A lower bound from an effective Hamiltonian: two C–C σ bonds and one C–H σ bond of 2-azetidinone with its C3–C4 bond stretched to 1.90 Å

2-azetidinone (C₃H₅NO, SMILES O=C1CCN1, with its heavy atoms numbered from the left), with its C3–C4 bond stretched from 1.54 to 1.90 Å. Bond lengths in Å: C2–C3 1.53; C3–H6 1.08. We keep 6 electrons in 6 delocalized RHF/6-31G orbitals, named by their main parts, and freeze the other 32. Filled in the mean field: 1 = σ(C2–C3) + σ(C3–C4) + σ(C3–H6), 2 = σ(C2–C3) − σ(C3–H6), 3 = σ(C3–C4). Empty: 4 = σ*(C3–C4), 5 = σ*(C2–C3) − σ*(C3–H6), 6 = σ*(C2–C3) + σ*(C3–H6).
H = Σ h_pq E_pq + ½ Σ (pq|rs) (E_pq E_rs − δ_qr E_ps), where E_pq = a†_p↑ a_q↑ + a†_p↓ a_q↓. It is defined by these rounded integrals, in millihartree, with h_pq = h_qp and (pq|rs) = (qp|rs) = (rs|pq). Any others are small, and are set to zero.
h11 = −3158, h22 = −2816, h33 = −2463, h44 = −2141, h55 = −2041, h66 = −1994, h12 = −4, h13 = 29, h14 = −129, h15 = 327, h16 = −34, h23 = 1, h24 = 20, h25 = −24, h26 = 259, h34 = −353, h35 = −1, h36 = 54, h45 = −26, h46 = −7, h56 = −10
(11|11) = 590, (11|22) = 509, (11|33) = 418, (11|44) = 426, (11|55) = 548, (11|66) = 489, (22|22) = 546, (22|33) = 378, (22|44) = 394, (22|55) = 483, (22|66) = 537, (33|33) = 481, (33|44) = 488, (33|55) = 379, (33|66) = 381, (44|44) = 528, (44|55) = 390, (44|66) = 406, (55|55) = 549, (55|66) = 475, (66|66) = 567
(12|12) = 125, (13|13) = 62, (14|14) = 35, (15|15) = 109, (16|16) = 42, (23|23) = 19, (24|24) = 17, (25|25) = 64, (26|26) = 121, (34|34) = 145, (35|35) = 25, (36|36) = 18, (45|45) = 30, (46|46) = 17, (56|56) = 89
(11|12) = 32, (11|13) = −36, (11|14) = 34, (11|15) = −79, (11|16) = 19, (11|23) = −10, (11|24) = 5, (11|25) = 30, (11|26) = −44, (11|34) = 91, (11|35) = −11, (11|36) = −23, (11|45) = 13, (11|46) = 2, (11|56) = 22, (22|12) = −43, (22|13) = −35, (22|14) = 27, (22|15) = −45, (22|16) = −5, (22|23) = 9, (22|24) = −4, (22|25) = −16, (22|26) = −29, (22|34) = 101, (22|35) = −8, (22|36) = −3, (22|45) = 17, (22|46) = 12, (22|56) = −32, (33|12) = 8, (33|13) = 49, (33|14) = 11, (33|15) = −57, (33|16) = 8, (33|24) = −10, (33|25) = 5, (33|26) = −63, (33|34) = −5, (33|35) = 12, (33|36) = −5, (33|45) = −20, (33|46) = −10, (33|56) = 14, (44|12) = −3, (44|13) = 50, (44|14) = 14, (44|15) = −77, (44|16) = 9, (44|24) = −15, (44|26) = −86, (44|34) = 4, (44|35) = 19, (44|36) = −2, (44|45) = −23, (44|46) = −9, (44|56) = 9, (55|12) = 40, (55|13) = −50, (55|14) = 26, (55|15) = −51, (55|16) = 24, (55|23) = −13, (55|24) = 9, (55|25) = 39, (55|26) = −26, (55|34) = 89, (55|35) = −14, (55|36) = −25, (55|45) = 26, (55|46) = 4, (55|56) = 31, (66|12) = −54, (66|13) = −24, (66|14) = 28, (66|15) = −58, (66|16) = −20, (66|23) = 17, (66|24) = −4, (66|25) = −36, (66|26) = −38, (66|34) = 112, (66|35) = −5, (66|45) = 13, (66|46) = 8, (66|56) = −46
(12|13) = −10, (12|14) = 5, (12|15) = 25, (12|16) = 15, (12|23) = −28, (12|24) = 16, (12|25) = 50, (12|26) = −18, (12|34) = −17, (12|35) = −14, (12|36) = −27, (12|45) = 8, (12|46) = −12, (12|56) = 93, (13|14) = 19, (13|15) = −8, (13|16) = −8, (13|23) = 2, (13|24) = −12, (13|25) = −13, (13|26) = −20, (13|34) = −34, (13|35) = −5, (13|36) = 9, (13|45) = −35, (13|46) = −2, (14|15) = −6, (14|16) = 2, (14|23) = −7, (14|24) = −6, (14|25) = 4, (14|26) = −13, (14|34) = 28, (14|35) = −20, (14|45) = −16, (14|46) = 7, (14|56) = 9, (15|16) = 6, (15|23) = −10, (15|24) = 7, (15|25) = 22, (15|26) = 70, (15|34) = −50, (15|35) = −26, (15|36) = 2, (15|45) = 5, (15|46) = 7, (15|56) = 19, (16|23) = −14, (16|24) = −4, (16|25) = 43, (16|26) = −20, (16|36) = −9, (16|45) = 7, (16|46) = 7, (16|56) = 24, (23|24) = 8, (23|25) = −19, (23|26) = 5, (23|35) = 6, (23|45) = −2, (23|46) = −9, (23|56) = −25, (24|25) = 6, (24|26) = 10, (24|35) = −2, (24|36) = −11, (24|45) = 5, (24|46) = −12, (24|56) = 8, (25|26) = −12, (25|34) = −10, (25|35) = −10, (25|36) = −19, (25|45) = 8, (25|56) = 49, (26|34) = −42, (26|35) = −19, (26|36) = 15, (26|46) = 5, (26|56) = −35, (34|35) = −4, (34|36) = −11, (34|45) = 27, (34|46) = 10, (34|56) = −11, (35|36) = 2, (35|45) = 10, (35|46) = −5, (35|56) = −12, (36|45) = −7, (36|46) = 11, (36|56) = −23, (45|56) = 5, (46|56) = −5

The aim is a lower bound on the lowest singlet level from a small matrix. The search is for the few configurations that have to be treated exactly. The exact low levels and their states were computed first, by diagonalization. No proof relies on them, but they were used to pose the problem, and help to choose where to start, which bounds to try or keep and when to stop. A ket such as |22ud00⟩ is the normalized, spin-adapted configuration with those occupations n1, n2, …, where u and d are single electrons that raise and lower the running spin by ½ (Condon–Shortley phases, creators in orbital order). Numbers are shown rounded, so 0.00 need not be exactly zero, and bounds are rounded outwards. Any number whose inputs aren't all shown comes from unrounded values, and a list of the lowest or largest may stop within a tie.

Setting up
E₁ ≤ E₂ ≤ … are the levels of H on the 175 singlet configurations of 6 electrons.
Measure energies from ⟨222000|H|222000⟩ = 2h11 + 2h22 + 2h33 + (11|11) + (22|22) + (33|33) + 4(11|22) + 4(11|33) + 4(22|33) − 2(12|12) − 2(13|13) − 2(23|23) = −2·3158 − 2·2816 − 2·2463 + 590 + 546 + 481 + 4·509 + 4·418 + 4·378 − 2·125 − 2·62 − 2·19 = −10449. The mean field of |222000⟩, F_pq = h_pq + Σ_r n_r [(pq|rr) − ½(pr|rq)], has F11 = −901, F22 = −640, F33 = −471, F44 = 278, F55 = 581 and F66 = 639, with the rest at most 2 in size.
The lowest diagonal energies:
  |222000⟩ at 0
  ⟨22ud00|H|22ud00⟩ = F44 − F33 − (33|44) + 2(34|34) = 278 + 471 − 488 + 2·145 = 551 (σ(C3–C4) → σ*(C3–C4))
  ⟨2u2d00|H|2u2d00⟩ = F44 − F22 − (22|44) + 2(24|24) = 278 + 640 − 394 + 2·17 = 558
  |22u0d0⟩ at 723, |22u00d⟩ at 765

Round 1
Gershgorin's theorem, with positive weights w, comes from a square (w_g c_f ± w_f c_g)² in the amplitudes of each two coupled configurations. Outside a chosen model space, it puts H above the diagonal matrix G_f = H_ff − R_f/w_f, with R_f = Σ |H_fg| w_g over the others outside. If the model space has m configurations, then by min-max level m + 1 is at least the lowest row G_f.
Take |222000⟩ as the model space. To reach a target t, start at w = 1 and keep raising each weight to the first whole number above R_f/(H_ff − t).
Take the target t = 0.2 H_ff − 240, the best for the fold below of ten that were tried, each raised by bisection as far as limited weights allow. 57 rows fall short, the worst needing 1517/681 = 2.2 for |22ud00⟩, 1358/686 = 2.0 for |2u2d00⟩ and 1441/818 = 1.8 for |22u0d0⟩. The weights settle at 40 for |22ud00⟩; 34 for |2u2d00⟩; 30 for |22u0d0⟩; 29 for |2udu0d⟩; 28 for |22u00d⟩; 4 to 27 for 169 more. For example:
  |22ud00⟩: 551 − (113·21 to |ududud⟩ + 75·26 to |2u200d⟩ + 22725 to 66 others)/40 = −125
Let i and j run over a model space, and on the span of the other configurations let H be at least a diagonal matrix with entries b_f > e. Completing the square in their amplitudes folds them into the effective Hamiltonian M_ij = H_ij − Σ_f H_if H_fj/(b_f − e) (Löwdin's partitioning). As H − e has no more negative eigenvalues than M − e, and M falls as e rises, level k is at least the lesser of e and M's k-th eigenvalue.
Fold into |222000⟩, with b_f = 0.2 H_ff − 240 and e = −281. This e is a round value near the best one, which was found numerically. The largest terms:
  |220200⟩: coupling 145; H_ff = 845, b_f − e = 210
  |202002⟩: coupling 121; H_ff = 1765, b_f − e = 394
  |ud20ud⟩: coupling −113; H_ff = 2070, b_f − e = 455
  |022020⟩: coupling 109; H_ff = 2129, b_f − e = 467
Then:
  M11 = 0 − 145²/210 − 121²/394 − 113²/455 − … = −282.1
So E₁ ≥ −282.1.
A configuration with the coupling v to M's eigenvector costs the bound v²/(b_f − e), against a second-order estimate of v²/(H_ff − e). Moving it into the model space should save about the difference, but moving in a low configuration may instead raise every b_f.
Candidates:
  |22ud00⟩: H_ff = 551, v = −1.4, cost 0.013, estimate 0.002
  |220200⟩: H_ff = 845, v = 145, cost 100, estimate 19
  |2u2d00⟩: H_ff = 558, v = 1.4, cost 0.013, estimate 0.002
  |202002⟩: H_ff = 1765, v = 121, cost 37, estimate 7.2
  |ud20ud⟩: H_ff = 2070, v = −113, cost 28, estimate 5.4
Moving in each pair, with a new scan of the targets for each:
  |22ud00⟩ and |220200⟩, with t = 0.2 H_ff − 190: E₁ ≥ −209
  |22ud00⟩ and |2u2d00⟩, with t = −20: E₁ ≥ −249
  |22ud00⟩ and |202002⟩, with t = −70: E₁ ≥ −226
  |22ud00⟩ and |ud20ud⟩, with t = 0.2 H_ff − 190: E₁ ≥ −253
  |220200⟩ and |2u2d00⟩, with t = 0.2 H_ff − 210: E₁ ≥ −216
  |220200⟩ and |202002⟩, with t = 0.2 H_ff − 220: E₁ ≥ −196
  |220200⟩ and |ud20ud⟩, with t = 0.2 H_ff − 220: E₁ ≥ −212
  |2u2d00⟩ and |202002⟩, with t = 0.2 H_ff − 220: E₁ ≥ −256
  |2u2d00⟩ and |ud20ud⟩, with t = 0.2 H_ff − 210: E₁ ≥ −262
  |202002⟩ and |ud20ud⟩, with t = 0.2 H_ff − 220: E₁ ≥ −245

Round 2
Take |222000⟩, |220200⟩ and |202002⟩ as the model space.
Take the target t = 0.2 H_ff − 220. 56 rows fall short, the worst needing 1506/661 = 2.3 for |22ud00⟩, 1351/666 = 2.0 for |2u2d00⟩ and 1464/832 = 1.8 for |22u00d⟩. The weights settle at 38 for |22ud00⟩; 32 for |2u2d00⟩; 27 for |22u0d0⟩; 26 for |22u00d⟩, |2udud0⟩ and |2udu0d⟩; 3 to 25 for 166 more. For example:
  |22ud00⟩: 551 − (113·20 to |ududud⟩ + 75·25 to |2u200d⟩ + 20901 to 65 others)/38 = −108
Fold into |222000⟩, |220200⟩ and |202002⟩, with b_f = 0.2 H_ff − 220 and e = −196. The largest terms:
  |2uud0d⟩: couplings −54, −73, −73; H_ff = 1427.5, b_f − e = 261.5
  |200202⟩: couplings 0, 121, 145; H_ff = 2644, b_f − e = 505
  |uu20dd⟩: couplings −47, 0, −121; H_ff = 1978, b_f − e = 372
  |ud20ud⟩: couplings −113, 0, 116; H_ff = 2070, b_f − e = 390
  |022002⟩: couplings 42, 0, 125; H_ff = 2365, b_f − e = 449
Then:
  M11 = 0 − 113²/390 − 109²/402 − 70²/265 − … = −174.5
  M22 = 845 − 121²/505 − 87²/291 − 113²/557 − … = 626.9
  M33 = 1765 − 145²/505 − 121²/372 − 125²/449 − … = 1470.3
  M23 = 0 − 121·145/505 − 73·73/261.5 − 24·24/216 + … = −58.9
  M12 = 145 − 52·87/291 − 54·73/261.5 − 35·62/344 + … = 108.4
M's lower triangle:
  |222000⟩: −174.5
  |220200⟩: 108.4, 626.93
  |202002⟩: 95.4, −58.9, 1470.26
Its eigenvalues are −195.2, 638.85 and 1479.0. So E₁ ≥ −196.
The eigenvector for E₁ is (0.99, −0.13, −0.06). Candidates:
  |22ud00⟩: H_ff = 551, v = −2.9, cost 0.099, estimate 0.011
  |2u2d00⟩: H_ff = 558, v = 0.96, cost 0.011, estimate 0.001
  |u2dud0⟩: H_ff = 1447, v = 71.9, cost 19, estimate 3.15
  |ud20ud⟩: H_ff = 2070, v = −119, cost 36, estimate 6.2
  |022020⟩: H_ff = 2129, v = 108, cost 29, estimate 5.0
Moving in each pair, with a new scan of the targets for each:
  |22ud00⟩ and |2u2d00⟩, with t = 0.2 H_ff − 150: E₁ ≥ −175
  |22ud00⟩ and |u2dud0⟩, with t = 0.3 H_ff − 330: E₁ ≥ −166
  |22ud00⟩ and |ud20ud⟩, with t = 0.2 H_ff − 170: E₁ ≥ −166
  |22ud00⟩ and |022020⟩, with t = 0.2 H_ff − 180: E₁ ≥ −168
  |2u2d00⟩ and |u2dud0⟩, with t = 0.2 H_ff − 170: E₁ ≥ −169
  |2u2d00⟩ and |ud20ud⟩, with t = 0.2 H_ff − 180: E₁ ≥ −168
  |2u2d00⟩ and |022020⟩, with t = 0.2 H_ff − 190: E₁ ≥ −171
  |u2dud0⟩ and |ud20ud⟩, with t = 0.2 H_ff − 180: E₁ ≥ −156
  |u2dud0⟩ and |022020⟩, with t = 0.2 H_ff − 190: E₁ ≥ −157
  |ud20ud⟩ and |022020⟩, with t = 0.2 H_ff − 200: E₁ ≥ −152

Round 3
Take |222000⟩, |220200⟩, |202002⟩, |ud20ud⟩ and |022020⟩ as the model space.
Take the target t = 0.2 H_ff − 200. 52 rows fall short, the worst needing 1506/641 = 2.35 for |22ud00⟩, 1341/646 = 2.1 for |2u2d00⟩ and 1448/812 = 1.8 for |22u00d⟩. The weights settle at 37 for |22ud00⟩; 31 for |2u2d00⟩; 25 for |22u0d0⟩, |2udud0⟩ and |2udu0d⟩; 24 for |22u00d⟩ and |u22d00⟩; 3 to 23 for 163 more. For example:
  |22ud00⟩: 551 − (113·19 to |ududud⟩ + 75·23 to |2u200d⟩ + 19557 to 65 others)/37 = −82
Fold into |222000⟩, |220200⟩, |202002⟩, |ud20ud⟩ and |022020⟩, with b_f = 0.2 H_ff − 200 and e = −152. The largest terms:
  |2uud0d⟩: couplings −54, −73, −73, 43, 0; H_ff = 1427.5, b_f − e = 237.5
  |202020⟩: couplings 64, 0, 89, 143, 125; H_ff = 1733, b_f − e = 299
  |200202⟩: couplings 0, 121, 145, 0, 0; H_ff = 2644, b_f − e = 481
  |u2udd0⟩: couplings −52, −87, 0, 36, −87; H_ff = 1577, b_f − e = 267
  |uu20dd⟩: couplings −47, 0, −121, 107, −121; H_ff = 1978, b_f − e = 348
  |022002⟩: couplings 42, 0, 125, 143, 89; H_ff = 2365, b_f − e = 425
Then:
  M11 = 0 − 70²/241 − 53²/192 − 64²/299 − … = −122.6
  M22 = 845 − 121²/481 − 87²/267 − 113²/533 − … = 606.9
  M33 = 1765 − 145²/481 − 121²/348 − 125²/425 − … = 1485.6
  M44 = 2070 − 143²/299 − 143²/425 − 90²/179 − … = 1666.1
  M35 = 0 − 121·121/348 − 89·125/299 − 125·89/425 + … = −147.0
M's lower triangle:
  |222000⟩: −122.6
  |220200⟩: 105.1, 606.9
  |202002⟩: 56.7, −63.0, 1485.6
  |ud20ud⟩: −114.5, 68.0, 51.5, 1666.1
  |022020⟩: 45.8, −80.8, −146.96, 63.7, 1832.2
Its eigenvalues are −151.0, 609.6, 1429.1, 1684.8 and 1895.7. So E₁ ≥ −152.

A trial state for E₁
Let ψ be the normalized lowest state in a trial space of selected configurations, with the mean μ (an upper bound), the residual r = (H − μ)ψ and the variance σ² = |r|². Select |222000⟩, |220200⟩, |202002⟩, |ud20ud⟩ and |022020⟩. Then μ = −44.8 and σ² = 28900. Here ψ = 0.98|222000⟩ − 0.16|220200⟩ − 0.07|202002⟩ + 0.06|ud20ud⟩ − 0.05|022020⟩.

Result
So E₁ lies in [−152, −44.8], a window of 107.2. Diagonalization gives E₁ = −62.5 and E₂ = 488 (computed).

A second case: two C–C σ bonds and one C–H σ bond of 2-azetidinone

2-azetidinone (C₃H₅NO, SMILES O=C1CCN1, with its heavy atoms numbered from the left). Bond lengths in Å: C2–C3 1.53; C3–C4 1.54; C3–H6 1.09. We keep 6 electrons in 6 delocalized RHF/6-31G orbitals, named by their main parts, and freeze the other 32. Filled in the mean field: 1 = σ(C2–C3) + σ(C3–C4) + σ(C3–H6), 2 = σ(C2–C3) − σ(C3–H6), 3 = σ(C2–C3) − σ(C3–C4). Empty: 4 = σ*(C3–C4) + σ*(C2–C3), 5 = σ*(C3–C4) − σ*(C2–C3) + σ*(C3–H6), 6 = σ*(C3–C4) − σ*(C2–C3) − σ*(C3–H6).
Now H has these integrals:
h11 = −3297, h22 = −2872, h33 = −2816, h44 = −2178, h55 = −2071, h66 = −2074, h12 = −4, h13 = −4, h14 = −44, h15 = −337, h16 = −185, h23 = 2, h24 = 63, h25 = 175, h26 = −239, h34 = 262, h35 = −42, h36 = 89, h45 = 8
(11|11) = 576, (11|22) = 484, (11|33) = 506, (11|44) = 494, (11|55) = 495, (11|66) = 509, (22|22) = 555, (22|33) = 424, (22|44) = 439, (22|55) = 520, (22|66) = 477, (33|33) = 510, (33|44) = 497, (33|55) = 426, (33|66) = 470, (44|44) = 519, (44|55) = 439, (44|66) = 480, (55|55) = 546, (55|66) = 464, (66|66) = 528
(12|12) = 99, (13|13) = 121, (14|14) = 46, (15|15) = 79, (16|16) = 58, (23|23) = 34, (24|24) = 34, (25|25) = 86, (26|26) = 82, (34|34) = 111, (35|35) = 33, (36|36) = 47, (45|45) = 55, (46|46) = 59, (56|56) = 82
(11|12) = 25, (11|13) = 6, (11|14) = 14, (11|15) = 87, (11|16) = 43, (11|23) = 10, (11|24) = −5, (11|25) = −51, (11|26) = 47, (11|34) = −36, (11|35) = 8, (11|36) = −26, (11|45) = −7, (11|46) = −3, (11|56) = 32, (22|12) = −58, (22|13) = 34, (22|14) = 18, (22|15) = 50, (22|16) = 46, (22|23) = −16, (22|24) = −12, (22|25) = 7, (22|26) = 29, (22|34) = −77, (22|35) = −10, (22|36) = −20, (22|45) = −5, (22|46) = −23, (22|56) = −64, (33|12) = 30, (33|13) = −37, (33|14) = −5, (33|15) = 52, (33|16) = 13, (33|23) = 4, (33|24) = −14, (33|25) = −54, (33|26) = 48, (33|34) = −20, (33|35) = 22, (33|36) = −6, (33|45) = 9, (33|46) = 25, (33|56) = 33, (44|12) = 16, (44|13) = −26, (44|14) = 3, (44|15) = 63, (44|16) = 13, (44|23) = 8, (44|24) = −23, (44|25) = −64, (44|26) = 61, (44|34) = −44, (44|35) = 20, (44|36) = −9, (44|45) = 9, (44|46) = 16, (44|56) = 24, (55|12) = −60, (55|13) = 30, (55|14) = 9, (55|15) = 71, (55|16) = 46, (55|23) = −19, (55|24) = −8, (55|25) = 10, (55|26) = 10, (55|34) = −71, (55|35) = −3, (55|36) = −14, (55|45) = −5, (55|46) = −12, (55|56) = −53, (66|12) = 30, (66|14) = 13, (66|15) = 54, (66|16) = 52, (66|23) = 2, (66|24) = −6, (66|25) = −37, (66|26) = 68, (66|34) = −43, (66|35) = 5, (66|36) = −30, (66|45) = −7, (66|46) = −3, (66|56) = 10
(12|13) = 10, (12|14) = 5, (12|15) = −15, (12|16) = −5, (12|23) = 34, (12|24) = 21, (12|25) = −36, (12|26) = 17, (12|34) = 40, (12|36) = −22, (12|45) = −25, (12|46) = −11, (12|56) = 71, (13|14) = 11, (13|16) = −7, (13|23) = 23, (13|24) = 39, (13|26) = −22, (13|34) = −24, (13|35) = −11, (13|36) = −41, (13|45) = −69, (13|46) = −63, (13|56) = −6, (14|23) = 21, (14|24) = 4, (14|25) = −13, (14|26) = −4, (14|34) = −12, (14|35) = −32, (14|36) = −30, (14|45) = −4, (14|46) = −30, (14|56) = 6, (15|16) = 31, (15|23) = −3, (15|24) = −18, (15|25) = −37, (15|26) = 50, (15|34) = −56, (15|35) = 17, (15|36) = −8, (15|45) = 2, (15|46) = 6, (15|56) = 4, (16|23) = −13, (16|24) = −10, (16|25) = 21, (16|26) = 30, (16|34) = −45, (16|36) = −4, (16|45) = 6, (16|46) = 6, (16|56) = −17, (23|24) = 5, (23|25) = −23, (23|26) = −2, (23|34) = 8, (23|35) = −13, (23|36) = −15, (23|45) = −16, (23|46) = −28, (23|56) = 30, (24|25) = 2, (24|26) = −23, (24|34) = 16, (24|35) = −7, (24|36) = −23, (24|45) = −32, (24|46) = −17, (24|56) = 12, (25|26) = −45, (25|35) = −12, (25|36) = 22, (25|45) = 10, (25|46) = 6, (25|56) = −50, (26|34) = −46, (26|35) = 22, (26|36) = −7, (26|45) = 7, (26|46) = 13, (26|56) = 9, (34|36) = 23, (34|45) = 11, (34|46) = 15, (34|56) = 46, (35|36) = 17, (35|46) = 26, (35|56) = 4, (36|45) = 34, (36|46) = 31, (36|56) = −12, (45|46) = 37, (45|56) = −12, (46|56) = −2

The aim is a lower bound on the lowest singlet level from a small matrix. The search is for the few configurations that have to be treated exactly. Again the exact levels and states were used to pose the problem, and help to choose where to start, which bounds to try or keep and when to stop.

Setting up
E₁ ≤ E₂ ≤ … are the levels of H on the 175 singlet configurations of 6 electrons.
Measure energies from ⟨222000|H|222000⟩ = 2h11 + 2h22 + 2h33 + (11|11) + (22|22) + (33|33) + 4(11|22) + 4(11|33) + 4(22|33) − 2(12|12) − 2(13|13) − 2(23|23) = −2·3297 − 2·2872 − 2·2816 + 576 + 555 + 510 + 4·484 + 4·506 + 4·424 − 2·99 − 2·121 − 2·34 = −11181. The mean field of |222000⟩ has F11 = −961, F22 = −634, F33 = −601, F44 = 491, F55 = 613 and F66 = 651, with the rest at most 2 in size.
The lowest diagonal energies:
  |222000⟩ at 0
  ⟨2u2d00|H|2u2d00⟩ = F44 − F22 − (22|44) + 2(24|24) = 491 + 634 − 439 + 2·34 = 754
  ⟨22ud00|H|22ud00⟩ = F44 − F33 − (33|44) + 2(34|34) = 491 + 601 − 497 + 2·111 = 817
  |22u0d0⟩ at 854

Round 1
Take |222000⟩ as the model space.
Take the target t = 0.2 H_ff − 290, the best for the fold below of ten that were tried, each raised by bisection as far as limited weights allow. 63 rows fall short, the worst needing 1602/893 = 1.8 for |2u2d00⟩, 1736/944 = 1.8 for |22ud00⟩ and 1870/1068 = 1.8 for |2u200d⟩. The weights settle at 34 for |22ud00⟩; 32 for |2u2d00⟩ and |2u200d⟩; 29 for |2u20d0⟩; 28 for |22u0d0⟩ and |2udud0⟩; 27 for |2udu0d⟩; 4 to 26 for 167 more. For example:
  |22ud00⟩: 817 − (64·32 to |2u200d⟩ + 71·19 to |ududud⟩ + 27893 to 66 others)/34 = −103
Fold into |222000⟩, with b_f = 0.2 H_ff − 290 and e = −264. This e is a round value near the best one, which was found numerically. The largest terms:
  |220200⟩: coupling 111; H_ff = 1447, b_f − e = 263
  |202020⟩: coupling 86; H_ff = 1687, b_f − e = 311
  |202002⟩: coupling 82; H_ff = 1909, b_f − e = 356
  |u2dud0⟩: coupling 88; H_ff = 2009.5, b_f − e = 376
Then:
  M11 = 0 − 111²/263 − 86²/311 − 88²/376 − … = −264.1
So E₁ ≥ −264.1.
Candidates:
  |22ud00⟩: H_ff = 817, v = 0, cost 0, estimate 0
  |220200⟩: H_ff = 1447, v = 111, cost 47, estimate 7.2
  |2u2d00⟩: H_ff = 754, v = 0, cost 0, estimate 0
  |202020⟩: H_ff = 1687, v = 86, cost 24, estimate 3.8
Moving in each one, with a new scan of the targets for each:
  |22ud00⟩, with t = 0.2 H_ff − 250: E₁ ≥ −248
  |220200⟩, with t = 0.2 H_ff − 270: E₁ ≥ −232
  |2u2d00⟩, with t = 0.2 H_ff − 260: E₁ ≥ −252
  |202020⟩, with t = 0.2 H_ff − 270: E₁ ≥ −245

Round 2
Take |222000⟩ and |220200⟩ as the model space.
Take the target t = 0.2 H_ff − 270. 62 rows fall short, the worst needing 1591/873 = 1.8 for |2u2d00⟩, 1703/924 = 1.8 for |22ud00⟩ and 1870/1048 = 1.8 for |2u200d⟩. The weights settle at 36 for |22ud00⟩; 35 for |2u2d00⟩ and |2u200d⟩; 32 for |2u20d0⟩; 30 for |22u0d0⟩ and |2udud0⟩; 29 for |2udu0d⟩; 4 to 28 for 166 more. For example:
  |22ud00⟩: 817 − (64·35 to |2u200d⟩ + 71·21 to |ududud⟩ + 29080 to 65 others)/36 = −94
Fold into |222000⟩ and |220200⟩, with b_f = 0.2 H_ff − 270 and e = −232. The largest terms:
  |2uud0d⟩: couplings −40, −80; H_ff = 1716, b_f − e = 305
  |u2udd0⟩: couplings −42, −97; H_ff = 1926.5, b_f − e = 347
  |u2dud0⟩: couplings 88, −82; H_ff = 2009.5, b_f − e = 364
  |u2du0d⟩: couplings 75, −81; H_ff = 2031, b_f − e = 368
  |022200⟩: couplings 46, 121; H_ff = 2115, b_f − e = 385
Then:
  M11 = 0 − 86²/299 − 88²/364 − 82²/344 − … = −224.9
  M22 = 1447 − 121²/385 − 97²/347 − 80²/305 − … = 1166.0
  M12 = 111 + 88·82/364 + 75·81/368 − 46·121/385 + … = 87.9
M's lower triangle:
  |222000⟩: −224.9
  |220200⟩: 87.9, 1166.0
Its eigenvalues are −230.4 and 1171.5. So E₁ ≥ −232.
The eigenvector for E₁ is (1.00, −0.06). Candidates:
  |22ud00⟩: H_ff = 817, v = 2.1, cost 0.036, estimate 0.004
  |2u2d00⟩: H_ff = 754, v = 0.71, cost 0.004, estimate 0.001
  |202020⟩: H_ff = 1687, v = 85.8, cost 25, estimate 3.8
  |202002⟩: H_ff = 1909, v = 82, cost 19, estimate 3.1
  |u2dud0⟩: H_ff = 2009.5, v = 93, cost 24, estimate 3.9
Moving in each pair, with a new scan of the targets for each:
  |22ud00⟩ and |2u2d00⟩, with t = 0.2 H_ff − 220: E₁ ≥ −213
  |22ud00⟩ and |202020⟩, with t = 0.2 H_ff − 230: E₁ ≥ −204
  |22ud00⟩ and |202002⟩, with t = 0.2 H_ff − 220: E₁ ≥ −203
  |22ud00⟩ and |u2dud0⟩, with t = 0.2 H_ff − 210: E₁ ≥ −200
  |2u2d00⟩ and |202020⟩, with t = 0.2 H_ff − 230: E₁ ≥ −204
  |2u2d00⟩ and |202002⟩, with t = 0.2 H_ff − 230: E₁ ≥ −207
  |2u2d00⟩ and |u2dud0⟩, with t = 0.2 H_ff − 210: E₁ ≥ −200
  |202020⟩ and |202002⟩, with t = 0.2 H_ff − 240: E₁ ≥ −201
  |202020⟩ and |u2dud0⟩, with t = 0.2 H_ff − 220: E₁ ≥ −190
  |202002⟩ and |u2dud0⟩, with t = −60: E₁ ≥ −190

Round 3
Take |222000⟩, |220200⟩, |202002⟩ and |u2dud0⟩ as the model space.
Take the target t = −60. 34 rows fall short, the worst needing 1570/814 = 1.9 for |2u2d00⟩, 1689/877 = 1.9 for |22ud00⟩ and 1815/1032 = 1.8 for |2u200d⟩. The weights settle at 8 for |2u2d00⟩, |22ud00⟩ and |2u200d⟩; 7 for |22u0d0⟩, |22u00d⟩ and |2u20d0⟩; 2 to 6 for 157 more; 1 elsewhere. For example:
  |22ud00⟩: 817 − (64·8 to |2u200d⟩ + 60·5 to |2200ud⟩ + 6095 to 64 others)/8 = −46
Fold into |222000⟩, |220200⟩, |202002⟩ and |u2dud0⟩, with b_f = G_f and e = −190. The largest terms:
  |2uud0d⟩: couplings −40, −80, −80, −43; H_ff = 1716, b_f − e = 376
  |202020⟩: couplings 86, 0, 82, 0; H_ff = 1687, b_f − e = 204
  |2020ud⟩: couplings −64, 0, 130, 0; H_ff = 1807, b_f − e = 380
  |u2udd0⟩: couplings −42, −97, 0, −96; H_ff = 1926.5, b_f − e = 269
  |u0dud2⟩: couplings 0, 0, 88, 82; H_ff = 3697.5, b_f − e = 247
  |022200⟩: couplings 46, 121, 0, −106; H_ff = 2115, b_f − e = 444
Then:
  M11 = 0 − 86²/204 − 69²/301 − 75²/424 − … = −175.9
  M22 = 1447 − 97²/269 − 121²/444 − 80²/376 − … = 1205.8
  M33 = 1909 − 130²/380 − 124²/420 − 82²/204 − … = 1540.4
  M44 = 2009.5 − 96²/269 − 80.5²/199 − 82²/247 − … = 1651.0
  M34 = 0 − 88·82/247 − 80·43/376 − 24·51/139 + … = −67.4
M's lower triangle:
  |222000⟩: −175.94
  |220200⟩: 72.5, 1205.8
  |202002⟩: 73.8, −45.5, 1540.4
  |u2dud0⟩: 100.1, −66.5, −67.4, 1650.96
Its eigenvalues are −189.3, 1194.3, 1527.9 and 1688.2. So E₁ ≥ −190.

A trial state for E₁
Select |222000⟩, |220200⟩, |202002⟩ and |u2dud0⟩. Then μ = −16.3 and σ² = 63700. Here ψ = 0.99|222000⟩ − 0.08|220200⟩ − 0.05|u2dud0⟩ − 0.04|202002⟩.

Result
So E₁ lies in [−190, −16.3], a window of 173.7. Diagonalization gives E₁ = −49.5 and E₂ = 687 (computed).